Carrying a lower bound's operators from one geometry to the next: one C–S σ bond and one lone pair of the methanethiolate ion with its C–S bond stretched to 2.05 Å

The methanethiolate ion (CH₃S⁻, SMILES C[S-]), with its C–S bond stretched from 1.80 to 2.05 Å. We keep 4 electrons in 3 localized RHF/def2-SVP orbitals, and freeze the other 22. Filled in the mean field: 1 = p(S), 2 = σ(C–S). Empty: 3 = σ*(C–S).

Let a_p and b_p remove an up and a down electron from orbital p, and E_pq = a_p†a_q + b_p†b_q. Then H = Σ h_pq E_pq + ½ Σ (pq|rs) (E_pq E_rs − δ_qr E_ps) is defined by these rounded integrals, with h_pq = h_qp and (pq|rs) = (qp|rs) = (rs|pq). Any others are set to zero. That can drop small repulsion integrals. With that and the rounding, this H is only a model of the active space. Energies are in millihartree.
h11 = −1186, h22 = −1501, h33 = −1027, h23 = 88
(11|11) = 458, (11|22) = 343, (11|33) = 365, (22|22) = 538, (22|33) = 475, (33|33) = 467
(12|12) = 17, (13|13) = 19, (23|23) = 130
(11|23) = −78, (22|23) = 53, (33|23) = 23
(12|13) = −16

E₀ is the lowest energy of this finite-basis H for 4 electrons with total spin 0. ⟨H⟩ is linear in the moments γ_pq = ⟨E_pq⟩ and Γ(pq|rs) = ⟨E_pq E_rs⟩ − δ_qr γ_ps, the spin-free one- and two-electron reduced density matrices (RDMs). As H is real, we can take the state to be real, with γ_pq = γ_qp and Γ(pq|rs) = Γ(rs|pq) = Γ(qp|sr). Minimizing ⟨H⟩ over all values of the moments that meet a chosen set of necessary conditions is a semidefinite program, and gives a lower bound (the variational 2-RDM method, or bootstrap).

Our operators are the excitations E_pq, the triplet excitations M_pq = √6 b_p†a_q, the singlet pairs S_pq = b_q a_p + b_p a_q, the triplet pairs T_pq = √6 a_q a_p, the hole pairs S† and T†, and c_p = √2 a_p and c†. The square roots only clear fractions. Averaging a state over all directions of its spin leaves γ and Γ unchanged, so we always do so, for trial states too. Then γ and Γ determine the averages of our operators' products. Normal ordering gives
⟨M_pq†M_rs⟩ = 3δ_pr γ_qs − Γ(qp|rs) − 2Γ(qs|rp)
⟨S_pq†S_rs⟩ = Γ(pr|qs) + Γ(ps|qr)
For holes, add 2δ_pq w_rs + 2δ_rs w_pq − δ_ps w_rq − δ_rq w_ps to each Γ(pq|rs), where w = δ − γ.

The N-representability conditions that we impose are:
- Sum rules, two for the number of electrons and one for the total spin: Σ γ_pp = 4, Σ_r Γ(pq|rr) = 3γ_pq and Σ_r Γ(pr|rq) = 0.
- Box bounds: 0 ≤ γ_pp ≤ 2, 0 ≤ Γ(pp|qq) ≤ 4, and any other γ is within ±1 and Γ within ±2.
- ⟨A†A⟩ ≥ 0 for each single operator A above.
- The square O†O has ⟨O†O⟩ ≥ 0 for every real combination O of the operators in a chosen basis, so that their moment matrix ⟨A†B⟩ is positive semidefinite. It has a block for each type of operator, and the constant 1 counts as type E. Complete blocks give the P (S, T), Q (S†, T†) and G (E, M) conditions. With only two holes, Q alone would already be exact.

This H is small enough to diagonalize, so we do that first. To make a trial state, we take the main kets of the exact lowest state, and optimize and round their amplitudes. This trial state, which we don't normalize, gives an upper bound. In its kets, pq creates the singlet pair a_p†b_q† + a_q†b_p†, and pp creates a_p†b_p†.
ψ = 500|11 22⟩ − 66|11 33⟩ − 13|22 33⟩ − 4|11 23⟩
Its energy is U ≈ −3057.764, and its correlation energy, counted from its first ket, is 17.8. The orbitals hold 2.00, 1.97 and 0.04 electrons, each rounded separately. By the gap we mean U minus the lower bound, and by a gain or loss a rise or fall of the lower bound. We also solve with complete blocks beforehand, and use that bound and E₀ to judge our progress and decide when to stop.

We start with an empty basis. The bound is then −4024.

At each step we look for single operators or small groups that would rule out the current minimizer, and shortlist them, mainly by cheap estimates that use ψ. We try each candidate by solving again, and keep the one that raises the bound most per operator. Those that we show or work through are picked afterwards: the winner, and a sample that favours large gains and violations. Choices are made before rounding, and ties or very near ties are broken arbitrarily. Gains, losses and computed bounds follow from the rounded gaps, so a very small gain or loss shows as zero. Moments, matrix entries, weights and other diagnostics are each rounded from unrounded values, so they can disagree in the last digits, or show as zero when small. Numbers are computed in floating point unless they are called proved. Proved bounds are rounded outwards, and the windows between them come from the printed numbers, as do percentages. By the minimizer we mean the optimal moments, taken near their analytic centre if they aren't unique.

The dual solution is a certificate: it writes ⟨H⟩ as the bound plus nonnegative terms, such as weighted squares. A term's slack is its value in ψ, so the slacks add up to the gap and show where the bound, or ψ, falls short. In a tight certificate, an operator's square can therefore have a large weight only if the operator nearly annihilates ψ. A certificate's split into squares isn't unique, so squares that we quote in different places can come from different splits.

Step 1. The gap is 966. We try 22 candidates, and show 9.
Terms with most slack, taking at most one from each block: 137(2 − Γ(12|31)) has 271; 130(2 + Γ(23|23)) has 226; 97(2 − Γ(11|23)) has 197.
(a) The minimizer has Γ(12|31) = 2 (0.01 in ψ; coefficient −32 in ⟨H⟩, counting every term with this moment), Γ(11|23) = 2 (−0.03 in ψ; coefficient −156 in ⟨H⟩), γ11 = 2, γ33 = 0, Γ(11|11) = 2, Γ(22|33) = 0 and Γ(23|32) = 0. For O = M11 + M23,
⟨O†O⟩ = [3γ11 − 3Γ(11|11)] + [3γ33 − 2Γ(22|33) − Γ(23|32)] − 2[Γ(11|23) + 2Γ(12|31)] = 0.00 + 0.00 − 12.00 = −12.00, against 0.1 in ψ.
Adding M11 and M23 would constrain Γ(12|31) and Γ(11|23), whose box-bound terms have slack 271 + 197 = 468. They gain 468.
(b) The minimizer has Γ(11|23) = 2 (−0.03 in ψ; coefficient −156 in ⟨H⟩) and Γ(12|31) = 2 (0.01 in ψ; coefficient −32 in ⟨H⟩). For A = S12† and B = S13†,
⟨A†A⟩ = 2 − γ11 − γ22 + Γ(11|22) + Γ(12|21) = 0
⟨A†B⟩ = −γ23 + Γ(11|23) + Γ(12|31) = 4, ⟨B†B⟩ = 2 − γ11 − γ33 + Γ(11|33) + Γ(13|31) = 0
So O = A − B has ⟨O†O⟩ = −8.0, against 0 in ψ.
Adding S12† and S13† would constrain Γ(12|31) and Γ(11|23), whose box-bound terms have slack 271 + 197 = 468. They gain 468.
Gains from other candidates: E12 and E13 → 356; E21 and E31 → 246; M11, M22 and M23 → 586; M12 and M21 → 34; S12 and S13 → 357; S22 and S33 → 233; S11†, S22† and S33† → 314.
We keep M11 and M23. Since M23 puts an electron into the nearly full σ(C–S), it nearly annihilates ψ, and its square averages to only 0.10 there. The new certificate has M23 in the square of M23 + 0.66 M11, with weight 74, and its cross terms with M23 supply −97 of the coefficient −156 of Γ(11|23) in ⟨H⟩.

In tables, O combines the new operators, and perhaps some already in the basis, so that its square has a negative average at the minimizer.

Step 2. The gap is 498. We try 22 candidates, and show 10.
Terms with most slack: 130(2 + Γ(23|23)) has 226; 58(2 − Γ(23|33)) has 116.
The off-diagonal moments that lower the minimizer's energy most, relative to ψ, are Γ(23|23) = −2 (−0.26 in ψ; coefficient 130 in ⟨H⟩), Γ(22|23) = −2 (−0.02 in ψ; coefficient 106 in ⟨H⟩), Γ(12|13) = 2 (0.00 in ψ; coefficient −32 in ⟨H⟩) and Γ(13|13) = −2 (−0.05 in ψ; coefficient 19 in ⟨H⟩).
add | O | ⟨O†O⟩ | in ψ | gain
E13, E21 | E13 − E21 | −4.0 | 0.04 | 64
E23, E32, E33 | E23 − E33 + 0.7 E32 | −8.6 | 0.72 | 344
E23, E33 | E23 − E33 | −4.0 | 0.10 | 118
M22 | M22 − M23 | −12 | 0.1 | 118
M32 | M23 − 0.6 M32 | −5.0 | 1.3 | 242
M33 | M23 + M33 | −12 | 0.1 | 118
S11, S23 | S23 − 0.6 S11 | −3.4 | 1.4 | 62
S22, S33 | S33 + 0.6 S22 | −3.4 | 0.86 | 218
S11†, S22†, S33† | S11† + S22† + 0.7 S33† | −17 | 1.2 | 311
S22†, S23† | S22† + S23† | −8.0 | 0.06 | 118
We keep M32, which moves an electron from σ(C–S) to σ*(C–S) and flips its spin. To see why M23 and M32 go together, note that M23|11 33⟩ = −M32|11 22⟩. These kets have amplitudes −66 and 500 in ψ, so they cancel in M23 − 0.13 M32. Its square averages to less than 0.0001 in ψ, against 0.10 for M23 alone. The new certificate has M32 in the square of M23 + 0.34 M11 − 0.13 M32, with weight 163, and its cross terms with M32 supply all of the coefficient 130 of Γ(23|23) in ⟨H⟩.

Steps 3 and 4, showing only what we keep:
step | gap | add | O | ⟨O†O⟩ | in ψ | gain
3 | 255.5 | M22 | M22 − M23 | −12 | 0.1 | 119.9
4 | 135.6 | S11†, S22†, S23†, S33† | S11† + 0.6 S22† − 0.6 S23† + 0.4 S33† | −12 | 0.3 | 135.6

With 8 operators added, the gap is 0.001. We stop here, and accept this gap against the 0.001 that complete blocks would leave. We try removing each operator in turn, and drop M22, which adds little. The gap is then 0.001.

The sum-of-squares certificate for the conditions that we chose, rounded to rational numbers and verified in exact arithmetic, proves E₀ ≥ −3057.766. These are some of its main squares:
weight | operator | slack
300 | S23† + 0.05 S22† − 0.03 S11† + … | 0.001
106 | S22† + 0.13 S33† | 0.0003
92 | M23 + 0.49 M11 − 0.13 M32 | 0.0004
Since S23† puts an electron into the nearly full σ(C–S), it nearly annihilates ψ, and its square averages to only 0.0003 there.
Note that S22†|11 33⟩ = S33†|11 22⟩. These kets have amplitudes −66 and 500 in ψ, so they cancel in S22† + 0.13 S33†. Its square averages to 0.00002 in ψ, against 0.068 for S22† alone.

With the trial state, we have proved −3057.766 ≤ E₀ ≤ −3057.764, a window of 0.002, or 0.011% of ψ's correlation energy. Our earlier diagonalization gave E₀ ≈ −3057.7657, so the lower bound is off by 0.0003 and the upper by 0.0017.

The next geometry: one C–S σ bond and one lone pair of the methanethiolate ion with its C–S bond stretched to 2.90 Å. We number each geometry's orbitals to match the last as well as we can, by their names, integrals and mean-field density, and carry each operator over by those numbers. H now has these integrals:
h11 = −1085, h22 = −1084, h33 = −1014, h23 = 99
(11|11) = 465, (11|22) = 264, (11|33) = 352, (22|22) = 436, (22|33) = 368, (33|33) = 399
(12|12) = 8, (13|13) = 19, (23|23) = 128
(11|23) = −95, (22|23) = 80, (33|23) = −14
(12|13) = −12

As before, we first diagonalize H, solve with complete blocks, and make a trial state:
ψ = 100|11 22⟩ − 30|11 33⟩ − 9|11 23⟩ − 5|22 33⟩
Its energy is U ≈ −2436.929, and its correlation energy, counted from its first ket, is 40. The orbitals hold 2.00, 1.82 and 0.18 electrons.

With the same 7 operators, the bound is −2447.26 and the gap is 10.33. This is what removing some of them would lose, for the last H and for this one:
operator | loss before | loss now
M23 | 91.7 | 95.9
M32 | 2.113 | 6.28
S11† | 135.6 | 101.7
S22† | 94.9 | 328
S23† | 183.9 | 505
S33† | 39.6 | 89.8

Step 1. The gap is 10.33. We try 9 candidates, and show 8.
Slack in each block or other part of the certificate, leaving out any that rounds to zero: M 5.8, S† 4.5.
(a) The minimizer has Γ(12|21) = −1.07 (−1.82 in ψ; coefficient 8 in ⟨H⟩) and γ23 = −0.42 (−0.11 in ψ; coefficient 198 in ⟨H⟩). For A = M22, B = M11, C = M23 and D = M32,
⟨A†A⟩ = 3γ22 − 3Γ(22|22) = 0.65
⟨A†B⟩ = −Γ(11|22) − 2Γ(12|21) = −0.60, ⟨B†B⟩ = 3γ11 − 3Γ(11|11) = 0.86
⟨A†C⟩ = 3γ23 − 3Γ(22|23) = 0.19, ⟨B†C⟩ = −Γ(11|23) − 2Γ(12|31) = −1.04, ⟨C†C⟩ = 3γ33 − 2Γ(22|33) − Γ(23|32) = 1.29
⟨A†D⟩ = −3Γ(22|23) = 1.46, ⟨B†D⟩ = −Γ(11|23) − 2Γ(12|31) = −1.04, ⟨C†D⟩ = −3Γ(23|23) = 1.56, ⟨D†D⟩ = 3γ22 − 2Γ(22|33) − Γ(23|32) = 3.74
So O = A + 0.8B + 0.8C − 0.5D has ⟨O†O⟩ = −0.90, against 0.16 in ψ.
Adding M22 gains 10.31.
(b) The minimizer has Γ(33|33) = 0.63 (0.17 in ψ), Γ(23|33) = −0.282 (0.05 in ψ; coefficient −28 in ⟨H⟩), γ33 = 0.735, Γ(22|33) = 0.59 and Γ(23|32) = −0.27. For O = M33 − 0.6 M23,
⟨O†O⟩ = [3γ33 − 3Γ(33|33)] + 0.36[3γ33 − 2Γ(22|33) − Γ(23|32)] + 3.6Γ(23|33) = 0.32 + 0.47 − 1.02 = −0.23, against 0.39 in ψ.
Adding M33 gains 10.31.
(c) The minimizer has Γ(12|31) = 0.77 (0.11 in ψ; coefficient −24 in ⟨H⟩) and Γ(11|22) = 2.73 (3.64 in ψ). For A = S13† and B = S12†,
⟨A†A⟩ = 2 − γ11 − γ33 + Γ(11|33) + Γ(13|31) = 0.17
⟨A†B⟩ = −γ23 + Γ(11|23) + Γ(12|31) = 0.69, ⟨B†B⟩ = 2 − γ11 − γ22 + Γ(11|22) + Γ(12|21) = 0.40
So O = A − 0.9B has ⟨O†O⟩ = −0.75, against 0 in ψ.
Adding S12† and S13† gains 10.31, though neither helps alone.
Gains from other candidates: the constant, E23 and E32 → 1.96; E22, E23 and E32 → 2.37; M12 and M13 → 9.59; S22 and S23 → 0.08; S22, S23 and S33 → 9.99.
We keep M22, which flips the spin in σ(C–S). The new certificate has M22 in the square of M23 + 0.94 M22 + 0.78 M11 − 0.38 M32, with weight 24, and its cross terms with M22 supply 136 of the coefficient 198 of γ23 in ⟨H⟩.

With 1 operator added, the gap is 0.023. We stop here, and accept this gap against the 0.023 that complete blocks would leave. We try removing each operator in turn, but drop none.

The sum-of-squares certificate for the conditions that we chose, rounded to rational numbers and verified in exact arithmetic, proves E₀ ≥ −2436.952. These are some of its main squares:
weight | operator | slack
133 | S23† + 0.61 S22† + 0.1 S33† − 0.05 S11† | 0.021
73 | S11† + 0.08 S22† + 0.07 S33† | <0.0001
44 | M23 + 0.78 M11 + 0.52 M22 − 0.35 M32 | 0.0002
2.8 | S22† + 0.3 S33† | 0.0001
Note that S22†|11 33⟩ = S33†|11 22⟩. These kets have amplitudes −30 and 100 in ψ, so they cancel in S22† + 0.3 S33†. Its square averages to 0 in ψ, against 0.32 for S22† alone.

With the trial state, we have proved −2436.952 ≤ E₀ ≤ −2436.928, a window of 0.024, or 0.060% of ψ's correlation energy. Our earlier diagonalization gave E₀ ≈ −2436.951, so the lower bound is off by 0.001 and the upper by 0.023.

The next geometry: one C–S σ bond and one lone pair of the methanethiolate ion with its C–S bond stretched to 4.10 Å. H now has these integrals:
h11 = −1018, h22 = −886, h33 = −984, h23 = 82
(11|11) = 470, (11|22) = 189, (11|33) = 366, (22|22) = 434, (22|33) = 269, (33|33) = 383
(12|12) = 4, (13|13) = 22, (23|23) = 109
(11|23) = −101, (22|23) = 112, (33|23) = −59
(12|13) = −10

As before, we first diagonalize H, solve with complete blocks, and make a trial state:
ψ = 50|11 22⟩ − 23|11 33⟩ − 17|11 23⟩ − 5|22 33⟩
Its energy is U ≈ −2210.020, and its correlation energy, counted from its first ket, is 54. The orbitals hold 1.99, 1.55 and 0.46 electrons.

With the same 8 operators, the bound is −2218.52 and the gap is 8.50. This is what removing some of them would lose, for the last H and for this one:
operator | loss before | loss now
M11 | 116.9 | 33.0
M23 | 59.1 | 28.1
M32 | 15.37 | 15.06
S11† | 101.4 | 91.2
S22† | 201.7 | 316
S33† | 58.2 | 88.5

Step 1. The gap is 8.50. We try 6 candidates, and show 4.
Slack by part: M 8.2, S† 0.3.
Terms with most slack: the square of M11 + 0.66 M23 + 0.31 M32 − 0.19 M22 with weight 6.7 has 8.2.
(a) The minimizer has Γ(23|33) = −0.18 (0.22 in ψ; coefficient −118 in ⟨H⟩), Γ(22|22) = 0.97 (1.39 in ψ), Γ(22|23) = −0.59 (−0.47 in ψ; coefficient 224 in ⟨H⟩), Γ(22|33) = 0.83, Γ(23|23) = −0.33, Γ(23|32) = −0.16 and Γ(33|33) = 0.71. For O = S23 + 0.7 S22 + 0.5 S33,
⟨O†O⟩ = [Γ(22|33) + Γ(23|32)] + 0.98Γ(22|22) + 0.5Γ(33|33) + 2.8Γ(22|23) + 2Γ(23|33) + 1.4Γ(23|23) = 0.67 + 0.95 + 0.36 − 1.65 − 0.36 − 0.46 = −0.49, against 0.081 in ψ.
Adding S22, S23 and S33 gains 7.18.
(b) The minimizer has Γ(23|32) = −0.162 (0.15 in ψ; coefficient 109 in ⟨H⟩), Γ(22|22) = 0.968 (1.39 in ψ), Γ(22|23) = −0.586 (−0.47 in ψ; coefficient 224 in ⟨H⟩) and Γ(22|33) = 0.826. For O = S23 + 0.6 S22,
⟨O†O⟩ = [Γ(22|33) + Γ(23|32)] + 0.72Γ(22|22) + 2.4Γ(22|23) = 0.664 + 0.697 − 1.406 = −0.045, against 0.21 in ψ.
Adding S22 and S23 gains 0.08.
(c) The minimizer has Γ(12|31) = 0.77 (0.25 in ψ; coefficient −20 in ⟨H⟩) and γ33 = 0.96 (0.46 in ψ). For A = S13† and B = S12†,
⟨A†A⟩ = 2 − γ11 − γ33 + Γ(11|33) + Γ(13|31) = 0.18
⟨A†B⟩ = −γ23 + Γ(11|23) + Γ(12|31) = 0.75, ⟨B†B⟩ = 2 − γ11 − γ22 + Γ(11|22) + Γ(12|21) = 0.46
So O = A − 0.8B has ⟨O†O⟩ = −0.73, against 0 in ψ.
Adding S12† and S13† gains 8.48, though neither helps alone.
Gains from other candidates: M12 and M13 → 7.19.
We keep S12† and S13†.

With 2 operators added, the gap is 0.022. We stop here, and accept this gap against the 0.022 that complete blocks would leave. We try removing each operator in turn, and drop M11, M22, M23 and M32, which add little. The gap is then 0.022.

The sum-of-squares certificate for the conditions that we chose, rounded to rational numbers and verified in exact arithmetic, proves E₀ ≥ −2210.042. These are some of its main squares:
weight | operator | slack
120 | S22† + 0.71 S23† + 0.23 S33† + … | 0.014
58 | S23† − 0.35 S33† − 0.1 S11† | 0.002
36 | S11† + 0.09 S33† | 0.006
29 | S13† − 0.92 S12† | 0
Note that S23†|11 23⟩ = −S22†|11 33⟩. These kets have amplitudes −17 and −23 in ψ, so they cancel in S23† + 0.74 S22†. Its square averages to less than 0.0001 in ψ, against 0.32 for S23† alone.

With the trial state, we have proved −2210.042 ≤ E₀ ≤ −2210.019, a window of 0.023, or 0.043% of ψ's correlation energy. Our earlier diagonalization gave E₀ ≈ −2210.0418, so the lower bound is off by 0.0002 and the upper by 0.0228.

Here is a summary, with the gap that each H has if we give it the final basis, or complete blocks:
C–S in Å | gap at first | added | dropped | kept | gap then | with the final basis | with complete blocks
2.05 | 966 | 8 | 1 | 7 | 0.001 | 0.001 | 0.001
2.9 | 10.33 | 1 | 0 | 8 | 0.023 | 0.023 | 0.023
4.1 | 8.50 | 2 | 4 | 6 | 0.022 | 0.022 | 0.022